A particle in a convex quadrilateral

The vertices are A(0, 0), B(1, 0), C(3, 1) and D(1, 1). Bound the lowest eigenvalue λ of the continuum −∇² with hard walls.

Bounds are rounded outwards (lower ones down, upper ones up), and mean energies are rounded up. Gaps and errors come from the printed bounds.

Each side has a linear function d that vanishes on it, and a point's distance from it is d/|∇d|.

side | function | length | value at (1, 1/2) | length/distance
AB | d₁ = y | 1 | 1/2 | 2
BC | d₂ = 2y + 1 − x | √5 | 1 | 5
CD | d₃ = 1 − y | 2 | 1/2 | 4
DA | d₄ = x − y | √2 | 1/2 | 4

The area is S = 1.5, the perimeter P = 6.6503, and the last column adds up to Q = 15.000. As d₂ + d₃ + d₄ = 2, the inradius is R ≤ 2/(√5 + 1 + √2) ≤ 0.4301. With j = 2.4048255… the first zero of J₀, the classical inequalities for convex regions give:

name | inequality | bound
Hersch | λ ≥ (π/2R)² | 13.33
Makai | λ ≥ (πP/4S)² | 12.12
Faber–Krahn | λ ≥ πj²/S | 12.11
Pólya–Szegő | λ ≤ j²Q/2S | 28.92
Pólya | λ ≤ (πP/2S)² | 48.50

Next, |∇ψ|² = (1/13)(2∂xψ + 3∂yψ)² + (1/13)(3∂xψ − 2∂yψ)². The longest chords in these directions are (1/3)×(2, 3) (between D and (1/3, 0)) and (2/7)×(3, −2) (between D and (13/7, 3/7)). On a chord t×v, the squared derivative along v costs at least π²/t², so λ ≥ π²(9/13 + 49/52) ≥ 16.13.

Barta's bound is the infimum of −∇²φ/φ for a positive φ. With φ = d₂ d₃^0.5 d₄^0.6 that ratio is

0.25/d₃² + 0.48/d₄² + 2/(d₂d₃) + 3.6/(d₂d₄) − 0.6/(d₃d₄).

Exact Bernstein coefficients on 16 triangles show it to be at least 11.3. At (1.2, 0.6), where d = (0.6, 1, 0.4, 0.6), it is 11.40. This bound is below Hersch's.

Crouzeix–Raviart elements prove λ₂ ≥ 33.2, so Temple's bound is mean − variance/(33.2 − mean). The trial states are d₁d₂d₃d₄ times a polynomial. The mean energy and variance below belong to the polynomial that is best for Temple, and Rayleigh's upper bound has its own.

degree | terms | mean | variance | Temple | Rayleigh | gap/Rayleigh | time
0 | 1 | 26.60 | 639 | no bound | 26.60 | – | 4 ms
1 | 3 | 22.69 | 274 | no bound | 22.55 | – | 4 ms
2 | 6 | 22.71 | 170.4 | 6.46 | 21.63 | 70% | 5 ms
4 | 15 | 22.44 | 79.5 | 15.05 | 20.31 | 26% | 9 ms
6 | 28 | 23.91 | 57.2 | 17.75 | 20.09 | 12% | 20 ms
8 | 45 | 24.40 | 50.5 | 18.66 | 20.055 | 7.0% | 30 ms

Lehmann–Goerisch with 526 quintic finite-element functions gives 20.03797 ≤ λ ≤ 20.03805. Measured from the latter, Temple's error at degree 8 is about 81 times Rayleigh's. At B, with 153.4°, ψ grows as r^1.17, but these polynomials as r².